OHe⁹⁺ at a bond length of 0.6, lowest π state: a two-sided bound from Temple's inequality, and the terms that raise the lower bound

An electron moves around two fixed nuclei on the z axis: A, of charge 8, at z = −0.3, and B, of charge 2, at z = 0.3. Its distances are a from A and b from B. E is the lowest level with angular momentum 1 about the z axis. In atomic units, without the constant Coulomb energy between A and B,
  H = −∇²/2 + V, with V = −8/a − 2/b.
The task is to bound E from both sides, without a basis set. Proved bounds are rounded outwards at each step, starting from unrounded values. The window and the final percentages come from the printed energies, and a number after “at most” is rounded up.

The configurations are |a − b| ≤ 0.6 ≤ a + b. Let c = (a² + b² − 0.36)/(2ab), the cosine of the angle between the directions to A and B. The lowest state is unique and has no nodes beyond those that its symmetry forces, so it is χ times a function of a and b, where χ = x + iy. As ∇²χ = 0, ∇²(χf) = χΔf, where Δf = ∇²f + 2∇χ·∇f/χ. Then
  |∇a|² = 1, |∇b|² = 1, ∇a·∇b = c, Δa = 4/a, Δb = 4/b.

Let E₁ be the next level among states of this form, or the start of their continuum if there is none. On these states (H − E)(H − E₁) ≥ 0, as no level lies between. For a trial state with mean ⟨H⟩ < E₁ and variance σ² = ⟨H²⟩ − ⟨H⟩², that gives
  ⟨H⟩ − σ²/(E₁ − ⟨H⟩) ≤ E ≤ ⟨H⟩ (Temple's inequality).
E₁ may be replaced by a proved lower bound that is still above ⟨H⟩, but not by a variational estimate, which is too high. So first bound E₁ from below.

Give the nuclei shares κ₁ and κ₂ of the kinetic energy, with κ₁ + κ₂ = 1. The two parts are hydrogen-like, with levels −32/(κ₁n²) and −2/(κ₂n²) for n ≥ 2. At the best split, these add up to −(8/n₁ + 2/n₂)²/2. By Weyl's inequality, n₁ = n₂ = 2 bounds the lowest level, and n₁ = 3, n₂ = 2 the second. This proves E₁ ≥ −121/18 ≥ −6.73.

That argument ignores how much the two nuclei's lowest orbitals overlap. The Birman–Schwinger principle uses it. Let T = (k² − ∇²)/2. The eigenvalues of T⁻¹(1/a) are 1/(kn) for n ≥ 2, and the largest belongs to the Sturmian χ exp(−ka). So in the inner product ⟨f|T|g⟩,
  kT⁻¹(8/a + 2/b) ≤ 10/3 + (8Π₁ + 2Π₂)/6,
where Π₁ and Π₂ project on the two nuclei's Sturmians. Their overlap is O = (1 + w + w²/3) exp(−w), with w = 0.6k, so the second largest eigenvalue of 8Π₁ + 2Π₂ is Λ = 5 − √(9 + 16O²). At most one level lies below −k²/2 if 10/3 + Λ/6 ≤ k. Iterate, working from unrounded values and rounding k up:
  k | O | Λ | 10/3 + Λ/6
  3.67 | 0.5328 | 1.3200 | 3.5533
  3.56 | 0.5501 | 1.2796 | 3.5466
  3.55 | 0.5517 | 1.2758 | 3.5460
The condition holds at k = 3.55, which proves E₁ ≥ −6.31.

The better of these is E₁ ≥ −6.31. Now take ψ = χP exp(−S). For any function g,
  H(χg exp(−S)) = χ(Wg + ∇S·∇g − Δg/2) exp(−S), with W = V + ΔS/2 − |∇S|²/2.
The variance is the mean square of Hψ/ψ − ⟨H⟩, the deviation of the local energy. Each round shows how much of it lies in a few regions, but chooses its term by scanning a fixed list of 14 terms for P and 3 for S, with S limited to three terms in all. A constant in a denominator is tried at two values, and the better is used. Terms are ranked by the lower bound that they give. The best term, one of the next four, the one with the lowest ⟨H⟩ and a few drawn at random are shortlisted and optimized more thoroughly, and the best of them is kept. A large variational calculation, which is no part of the proof, is done first to set the regions and the constants, to measure gains and to judge when to stop.
The tables below are only computed. Those of the shortlists use unrounded values, and leave out near-ties with the best. For each state that is kept, P is optimized again after S is rounded, and ⟨H⟩ and σ² are enclosed by quadrature with rigorous error bounds.

Start with S = 3.94a + 0.46b and P = 1. The local energy is
  W = −0.12/a − 1.08/b − 7.8676 − 1.8124c,
so its mean and variance follow from those of its terms, which are shown rounded:
  term | mean | covariances with the terms so far
  1/a | 2.1068 | 1.419
  1/b | 1.40206 | 0.1875, 0.3007
  c | 0.59495 | −0.1971, −0.1350, 0.09736
Then ⟨H⟩ ≈ −10.71293 and σ² ≤ 0.126. Temple's correction is at most 0.126/4.40 ≤ 0.0287, which proves −10.7417 ≤ E ≤ −10.7129.

Round 1. Of four regions, which may overlap, those with the most variance are:
  region | probability | share of σ² | mean deviation there
  a < 0.25 | 6% | 13% | 0.01
  b < 0.3 | 1% | 42% | −1.9
  c < 0.1 | 8% | 30% | 0.18
With S = αa + βb, some shortlisted terms for P have these values of ∇S·∇g − Δg/2:
  g = 1/(0.5 + b): 2/(b(0.5 + b)²) − β/(0.5 + b)² − αc/(0.5 + b)² − 1/(0.5 + b)³
  g = b(a − b)²: −2a²/b + 10a + 4b²/a − 14b − 2ac + 4bc + 2αab − 2αb² + βa² − 4βab + 3βb² + αa²c − 4αabc + 3αb²c + 2βabc − 2βb²c
With all the parameters optimized again for each shortlisted term:
  term | its coefficient | ⟨H⟩ | σ² | lower bound
  (a − b)² in S | −0.23 | −10.718315 | 0.0215 | −10.72320
  (a − b)⁴ in S | −0.29 | −10.716086 | 0.0775 | −10.7337
  1/(0.5 + b) in P | 0.24 | −10.706087 | 0.135 | −10.7368
  b(a − b)² in P | 0.26 | −10.717136 | 0.0574 | −10.73017
Keep (a − b)² in S. Rounded, S = 3.79a + 0.6b − 0.23(a − b)² and P = 1.
Then ⟨H⟩ ≈ −10.718193 and σ² ≤ 0.0222. Temple's correction is at most 0.0222/4.40 ≤ 0.00505, which proves −10.72325 ≤ E ≤ −10.71819.

Round 2. Of four regions, which may overlap, those with the most variance are:
  region | probability | share of σ² | mean deviation there
  b < 0.3 | 1% | 11% | −0.14
  a > 1 | 7% | 28% | 0.27
  c < 0.1 | 8% | 11% | 0.05
With S = αa + βb + γ(a − b)², some shortlisted terms for P have these values of ∇S·∇g − Δg/2:
  g = ab: −2a/b − 2b/a − c + αb + βa + 2γa(a − b)(c − 1) + 2γb(1 − c)(a − b) + αac + βbc
  g = (a − b)⁴: −8(a − b)³/a + 8(a − b)³/b + 12(a − b)²(c − 1) + 4α(1 − c)(a − b)³ + 4β(a − b)³(c − 1) + 16γ(1 − c)(a − b)⁴
  g = a: −2/a + α + 2γ(1 − c)(a − b) + βc
  g = b²: −5 + 2βb + 4γb(a − b)(c − 1) + 2αbc
With all the parameters optimized again for each shortlisted term:
  term | its coefficient | ⟨H⟩ | σ² | lower bound
  ab in P | −0.098 | −10.720101 | 0.00735 | −10.72177
  (a − b)⁴ in P | −0.081 | −10.718354 | 0.0201 | −10.72291
  a in P | 0.54 | −10.719753 | 0.00900 | −10.72179
  a(a − b)² in P | 0.11 | −10.718402 | 0.0185 | −10.72260
  b² in P | −0.077 | −10.719370 | 0.0122 | −10.72213
Keep ab in P. Rounded, S = 3.74a + 0.56b − 0.21(a − b)² and P = 1 − 0.1ab.
Then ⟨H⟩ ≈ −10.720100 and σ² ≤ 0.00743. Temple's correction is at most 0.00743/4.41 ≤ 0.00169, which proves −10.72179 ≤ E ≤ −10.72009.

Round 3. Of four regions, which may overlap, those with the most variance are:
  region | probability | share of σ² | mean deviation there
  b < 0.3 | 1% | 23% | −0.09
  a > 1 | 7% | 24% | −0.08
  c < 0.1 | 8% | 20% | 0.04
With S = αa + βb + γ(a − b)², some shortlisted terms for P have these values of ∇S·∇g − Δg/2:
  g = 1/(2 + b)²: 4/(b(2 + b)³) − 2β/(2 + b)³ + 4γ(1 − c)(a − b)/(2 + b)³ − 2αc/(2 + b)³ − 3/(2 + b)⁴
  g = b: −2/b + β + 2γ(a − b)(c − 1) + αc
With all the parameters optimized again for each shortlisted term:
  term | its coefficient | ⟨H⟩ | σ² | lower bound
  a in P | 0.39 | −10.720227 | 0.00590 | −10.72157
  1/(2 + b)² in P | −0.23 | −10.720102 | 0.00725 | −10.72175
  (a − b)/(a + b) in P | 0.015 | −10.720160 | 0.00667 | −10.72167
  a(a − b)² in P | 0.10 | −10.720095 | 0.00510 | −10.72125
  b in P | 0.32 | −10.720119 | 0.00625 | −10.72154
  (a − b)⁴ in P | −0.078 | −10.720148 | 0.00592 | −10.72149
Keep a(a − b)² in P, although a in P gives a lower ⟨H⟩. Rounded, S = 3.76a + 0.56b − 0.19(a − b)² and P = 1 − 0.1ab + 0.1a(a − b)².
Then ⟨H⟩ ≈ −10.720030 and σ² ≤ 0.00543. Temple's correction is at most 0.00543/4.41 ≤ 0.00124, which proves −10.72128 ≤ E ≤ −10.72003.

Round 4. Of four regions, which may overlap, those with the most variance are:
  region | probability | share of σ² | mean deviation there
  b < 0.3 | 1% | 12% | −0.01
  a > 1 | 6% | 38% | −0.11
  c < 0.1 | 8% | 23% | 0.08
With S = αa + βb + γ(a − b)², some shortlisted terms for P have these values of ∇S·∇g − Δg/2:
  g = a²: −5 + 2αa + 4γa(1 − c)(a − b) + 2βac
  g = 1/(2 + b): 2/(b(2 + b)²) − β/(2 + b)² + 2γ(1 − c)(a − b)/(2 + b)² − αc/(2 + b)² − 1/(2 + b)³
With all the parameters optimized again for each shortlisted term:
  term | its coefficient | ⟨H⟩ | σ² | lower bound
  b(a − b)² in P | −0.080 | −10.720216 | 0.00303 | −10.72090
  b in P | 0.47 | −10.720239 | 0.00247 | −10.72080
  a² in P | 0.041 | −10.720091 | 0.00491 | −10.72121
  1/(2 + b)² in P | −0.64 | −10.720186 | 0.00390 | −10.72107
  (a − b)⁴ in P | −0.032 | −10.720129 | 0.00481 | −10.72122
  1/(2 + b) in P | −0.66 | −10.720179 | 0.00367 | −10.72101
Keep b in P. Rounded, S = 3.74a + 0.96b − 0.21(a − b)² and P = 1 − 0.12ab + 0.16a(a − b)² + 0.47b.
Then ⟨H⟩ ≈ −10.7201969 and σ² ≤ 0.00267. Temple's correction is at most 0.00267/4.41 ≤ 6.06×10⁻⁴, which proves −10.720803 ≤ E ≤ −10.720196.

Round 5. Of four regions, which may overlap, those with the most variance are:
  region | probability | share of σ² | mean deviation there
  a < 0.25 | 6% | 8% | 0.012
  a > 1 | 7% | 37% | −0.06
  c < 0.1 | 8% | 16% | 0.042
With all the parameters optimized again for each shortlisted term:
  term | its coefficient | ⟨H⟩ | σ² | lower bound
  1/(2 + b)² in P | 1.8 | −10.7202329 | 0.00205 | −10.720698
  b² in P | 0.32 | −10.7203820 | 8.01×10⁻⁴ | −10.720564
  (a − b)⁴ in P | no gain (meaning under about 1% of what is left to gain)
  a² in P | −0.028 | −10.7202749 | 0.00227 | −10.720791
Keep b² in P. Rounded, S = 3.71a + 1.3b − 0.19(a − b)² and P = 1 − 0.264ab + 0.15a(a − b)² + 0.795b + 0.32b².
Then ⟨H⟩ ≈ −10.7203820 and σ² ≤ 8.08×10⁻⁴. Temple's correction is at most 8.08×10⁻⁴/4.41 ≤ 1.84×10⁻⁴, which proves −10.720567 ≤ E ≤ −10.720382.
Only five rounds were planned, so stop here.

The window is 1.9×10⁻⁴ wide, at most 1.8×10⁻⁵ of the binding energy below the continuum for this symmetry at 0. The large variational calculation gives E ≈ −10.720477 and E₁ ≤ −5.57 (computed). So 49% of the window lies below E, and a better bound on E₁ could cut Temple's correction by at most 15%.